Lowest level of a polyomino of 18 squares with free, attractive and repulsive walls

· A B C ·
D E F G ·
H I J K ·
L M N O P
Q R · · ·

In the union of these 18 unit squares, a particle has the energy ∫|∇ψ|² + ∮αψ², so that ∂ψ/∂n + αψ = 0 on the boundary. Here α = 3 along the bottom of QR and the top of ABC; α = −1 along the left of DHLQ, the top of D and the right of CGK; and α = 0 (free, or Neumann) on every other wall. Bound the lowest eigenvalue λ, in the continuum, and decide its sign. Also bound s = ∫ψ² over the walls with α = −1, for the normalized ground state.

Bounds are rounded outwards (lower ones down, upper ones up). Gaps and the bounds on s come from the printed numbers.

A constant ψ gives λ ≤ (3×5 − 1×8)/18 = 7/18. Along a straight run of squares, the energy per unit probability is at least the lowest level of an interval with the same length and end coefficients.

direction | runs | length | α at the ends | level ≥
along x | ABC | 3 | −1, 0 | −1.010
along x | DEFG, HIJK | 4 | −1, −1 | −1.067
along x | LMNOP | 5 | −1, 0 | −1.001
along x | QR | 2 | −1, 0 | −1.067
along y | AEIMR | 5 | 3, 3 | 0.308
along y | BFJN, CGKO | 4 | 0, 3 | 0.131
along y | DHLQ | 4 | −1, 3 | −1.000
along y | P | 1 | 0, 0 | 0

No square's two runs are cheaper than D's, so slicing gives λ ≥ −2.067.

From above, try a piecewise bilinear ψ with these corner values:

 ·  0  0  0  0  ·
16  3  0  0  0  ·
 6  2  0  0  0  ·
 3  1  0  0  0  0
 1  0  0  0  0  0
 0  0  0  ·  ·  ·

Summed over A to R, ∫|∇ψ|² = (36 + 0 + 0 + 696 + 40 + 0 + 0 + 82 + 16 + 0 + 0 + 28 + 4 + 0 + 0 + 0 + 4 + 0)/6 = 151 and ∫ψ² = (36 + 0 + 0 + 1968 + 76 + 0 + 0 + 364 + 28 + 0 + 0 + 70 + 4 + 0 + 0 + 0 + 4 + 0)/36 = 425/6. The integral of ψ² is 778/3 where α = −1 and 0 where α = 3. So λ ≤ −26/17 ≤ −1.529.

Hersch's method gives each shared edge its own number p, and adds p∫ψ² over that edge to the energy on one side and −p∫ψ² on the other, which changes nothing in total. Each square then separates into intervals with these Robin coefficients at their ends (α at walls), and λ is at least the lowest square's level. The table gives each interval's two coefficients and its ground state, with rounded constants and coordinates measured within the square, and adds up the exact levels, each rounded down.

square | x ends: ground state | y ends: ground state | level ≥
A | (0, 1.6): cos(1.01x) | (−1.7, 3): sinh(1.67(1−y) + 0.63) | 1.016 − 2.775 = −1.759
B | (−1.6, 0.9): cosh(1.64(1−x) + 0.62) | (−0.3, 3): sin(0.958(1−y) + 0.31) | −2.676 + 0.918 = −1.758
C | (−0.9, −1): cosh(1.50x − 0.69) | (−0.5, 3): sin(0.732(1−y) + 0.24) | −2.248 + 0.536 = −1.712
D | (−1, 1.9): sinh(0.882(1−x) + 0.50) | (0.9, −1): cosh(1.02y + 1.4) | −0.778 − 1.033 = −1.811
E | (−1.9, 1.4): cosh(1.91(1−x) + 0.93) | (0.9, 1.7): cos(1.43y − 0.56) | −3.660 + 2.050 = −1.610
F | (−1.4, 0.9): cosh(1.44(1−x) + 0.74) | (0, 0.3): cos(0.522y) | −2.065 + 0.272 = −1.793
G | (−0.9, −1): cosh(1.50x − 0.69) | (0.1, 0.5): cos(0.734y − 0.14) | −2.248 + 0.538 = −1.710
H | (−1, 1): exp(−x) | (0.9, −0.9): exp(0.9y) | −1.000 − 0.810 = −1.810
I | (−1, 1.5): sinh(0.929(1−x) + 0.72) | (0.8, −0.9): cosh(0.920y + 1.3) | −0.864 − 0.847 = −1.711
J | (−1.5, 0.9): cosh(1.54(1−x) + 0.67) | (0.7, 0): cos(0.751(1−y)) | −2.362 + 0.563 = −1.799
K | (−0.9, −1): cosh(1.50x − 0.69) | (0.8, −0.1): cos(0.707y − 0.85) | −2.248 + 0.499 = −1.749
L | (−1, 1): exp(−x) | (1, −0.9): sinh(0.881y + 1.4) | −1.000 − 0.776 = −1.776
M | (−1, 0.9): cosh(1.02(1−x) + 1.4) | (0.9, −0.8): sinh(0.775y + 1.3) | −1.033 − 0.601 = −1.634
N | (−0.9, 0.9): exp(−0.9x) | (0, −0.7): cosh(0.948y) | −0.810 − 0.898 = −1.708
O | (−0.9, 1.1): sinh(0.862(1−x) + 1.1) | (0, −0.8): cosh(1.03y) | −0.743 − 1.066 = −1.809
P | (−1.1, 0): cosh(1.28(1−x)) | (0, 0): 1 | −1.647
Q | (−1, 1): exp(−x) | (3, −1): sinh(0.781y + 0.27) | −1.000 − 0.610 = −1.610
R | (−1, 0): cosh(1.20(1−x)) | (3, −0.9): sinh(0.597y + 0.20) | −1.440 − 0.357 = −1.797

Hence λ ≥ −1.811, set by D. Subdividing tightens this. Each row below uses the optimal p on its grid for the lower bound, and Rayleigh–Ritz with piecewise biquadratic functions for the upper one. The best trial state's kinetic energy is 2.34. Graded parts grow as 1:3:5:… from both ends.

parts per side | numbers p | functions | lower | upper | gap/kinetic energy | time
1 | 26 | 93 | −1.799 | −1.722 | 3.3% | 10 ms
2 equal | 124 | 329 | −1.774 | −1.738 | 1.5% | 20 ms
4 graded | 536 | 1233 | −1.7552 | −1.7455 | 0.41% | 60 ms
8 graded | 2224 | 4769 | −1.7494 | −1.7468 | 0.11% | 0.2 s
16 graded | 9056 | 18753 | −1.74770 | −1.74704 | 0.028% | 1.1 s

The attraction pulls λ below zero, which the bilinear trial state is the first to prove.

If α = −1 is changed to β, the old ground state shows that the new level is at most −1.74704 + (β + 1)s.

β | lower | upper | hence
−1.5 | −4.3169 | −4.3156 | s ≤ 5.14
−1.1 | −2.1789 | −2.1776 | s ≤ 4.32
−0.9 | −1.3608 | −1.3597 | s ≥ 3.86
−0.5 | −0.27058 | −0.27010 | s ≥ 2.95

The best biquadratic trial state has s = 4.09, with 57.1% along the left of DHLQ, 42.9% along the top of D and <0.1% along the right of CGK.